Weighted clusters for the spin-1/2 Heisenberg model on the pendant-spin body-centred cubic lattice, J = (1, 1)

Spins 1/2 sit on the infinite body-centred cubic lattice with one extra site hanging from every site. Its 3D cell has two sites (A, B), and A(1,0,0) is A shifted by (1,0,0) cells. Each cell's five bonds form two symmetry classes:
class 1, J₁ = 1: A–A(1,0,0), A–A(0,1,0), A–A(0,0,1), A–A(1,1,1) (making a connected net)
class 2, J₂ = 1: A–B (to the pendant sites, making dimers)
H = Σ J Sᵢ·Sⱼ counts each bond once, with ħ = 1. Bound the ground-state energy per site, e.

Bounds are rounded outwards (lower ones down, upper ones up), and a tiny safety margin can shift even round values. Gaps and percentages come from the printed numbers.

Let c₁, c₂ be the means of ⟨S·S⟩ over each class. Then e = 2c₁ + 0.5 c₂. Adding angular momenta shows 3c₁ + c₂ ≥ −3/2 on a four-arm star (A, B, A(1,0,0), A(−1,0,0), A(0,1,0)) and 8c₁ + c₂ ≥ −11/4 on a nine-arm star. Multiplying by 0.4 and 0.1 and summing gives e ≥ −0.8750.

Any state bounds e from above. These repeat a unit along the given cell vectors, perhaps with commuting or disjoint gates on top, so that interval arithmetic can evaluate them on the infinite lattice.
optimized unit | repeated by | e ≤
four unentangled spins | (1,1,0) (1,0,1) (0,1,1) | −0.625 + 10⁻⁶
four spins with 10 commuting gates exp(−iθSᶻSᶻ), one a bond, in local axes | (1,1,0) (1,0,1) (0,1,1) | −0.7127
one 16-site cluster | (2,2,2) (1,0,−1) (0,2,0) | −0.6814
one 16-site cluster joined by two 4-site gates | (2,2,2) (1,0,−1) (0,2,0) | −0.6969

For Anderson's cluster bound, spread one cell's total couplings, 4 for c₁ and 1 for c₂, over the matching terms in a cluster, to make an operator W. Averaged over its symmetry copies, ⟨W⟩ = 2e in the ground state, so e ≥ λ/2 for its lowest eigenvalue λ. The weights can be tuned, and other terms added with weights that cancel over equivalent places, since neither changes that average. These are six of 43 clusters tried with tuned weights, each the best trade-off of bound and simplicity in its size range, except III, picked as a weaker contrast:
I, a class-2 bond with three of its eight neighbours: A, B, A(0,−1,0), A(0,0,−1), A(1,1,1)
II, a class-2 bond with six of its eight neighbours: A, B, A(0,−1,0), A(0,0,−1), A(1,1,1), A(0,1,0), A(0,0,1), A(−1,−1,−1)
III, a class-1 square with four of its 26 neighbours: A, A(1,0,0), A(1,1,0), A(0,1,0), A(0,0,−1), A(1,1,1), B, B(1,1,0)
IV, A with its nine neighbours: A, B, A(1,0,0), A(−1,0,0), A(0,1,0), A(0,−1,0), A(0,0,1), A(0,0,−1), A(1,1,1), A(−1,−1,−1)
V, A with its nine neighbours and three further sites: A, A(−1,0,0), A(1,0,0), A(0,−1,0), A(0,0,−1), A(1,1,1), B, A(0,1,0), A(0,0,1), A(−1,−1,−1), A(−1,−1,0), A(−1,0,−1), A(0,1,1)
VI, a class-1 bond with twelve of its 16 neighbours: A, A(1,0,0), B, B(1,0,0), A(0,−1,0), A(0,0,−1), A(1,1,1), A(1,1,0), A(1,0,1), A(0,−1,−1), A(0,1,0), A(0,0,1), A(−1,−1,−1), A(−1,0,0)

The table has certified lower bounds on e, with the number of free weights in brackets. The gap is from a row's best bound to the best trial state's energy, relative to that energy's magnitude, 0.7127.
cluster | sites | bonds by class | equal weights | tuned weights | added pair terms | added four-site terms | gap | seconds
I | 5 | 3+1 | −0.9426 | none free | none free | none free | 32% | <0.1
II | 8 | 6+1 | −0.8093 | none free | none free | none free | 14% | <0.1
III | 8 | 8+2 | −0.8691 | none free | −0.8616 (1) | none free | 21% | 0.2
IV | 10 | 8+1 | −0.7772 | none free | none free | none free | 9.1% | 0.1
V | 13 | 20+1 | −0.8961 | −0.7772 (6) | −0.7739 (19) | not run | 8.6% | 2
VI | 14 | 20+2 | −0.8827 | −0.7758 (7) | −0.7717 (23) | not run | 8.3% | 5
On VI, tuned weights close 63% of the gap from −0.8827 and added pair terms 2.4%.

Number the sites of IV from 1 to 10. Equal weights put 0.5 for c₁ on 1–3, 1–4, 1–5, 1–6, 1–7, 1–8, 1–9, 1–10; 1 for c₂ on 1–2. For total Sᶻ = 2, 3, 4, 5, W's lowest levels are −1.5542, −1.5542, −1.5542, 1.2500, and no other sector goes below the least of them. Interval Cholesky factorization proves W ≥ −1.5543, so e ≥ −0.7772.

The best lower bound is the table's entry for VI with added pair terms, whose certificate isn't printed. So −0.7717 ≤ e ≤ −0.7127, which is 0.0877 to 0.1467 below the unentangled state's −0.625. Quantum Monte Carlo on 1024 sites at temperature 1/40 gives an uncertified −0.7204 ± 0.0001, 87% of the way from the lower bound to the upper.
uncertified mean | optimum of cluster VI | best trial state | difference × coefficient in e
c₁ | −0.2938 | −0.2682 | 0.0512
c₂ | −0.3680 | −0.3528 | 0.0076
The last column adds up to 0.0588, which differs from cluster VI's gap of 0.0590 owing to rounding.

Reusing cluster IV, without added terms, at other values of J₂ gives these bounds, beside its uncertified means:
J₂ | e ≥ | c₁ | c₂
0.25 | −0.6528 | −0.31 | −0.25
0.5 | −0.6876 | −0.31 | −0.31
0.75 | −0.7291 | −0.30 | −0.36
1.25 | −0.8312 | −0.27 | −0.45
1.5 | −0.8905 | −0.26 | −0.49
2 | −1.0224 | −0.23 | −0.56
Used as a trial state at another J₂, the original ground state has energy e + (0.5 c₂)(J₂ − 1), which can't be below that row's bound. Since e ≤ −0.7127, J₂ = 2 gives c₂ ≥ (−1.0224 + 0.7127)/0.5 ≥ −0.620 and J₂ = 0.25 gives c₂ ≤ (−0.6528 + 0.7127)/(−0.375) ≤ −0.159.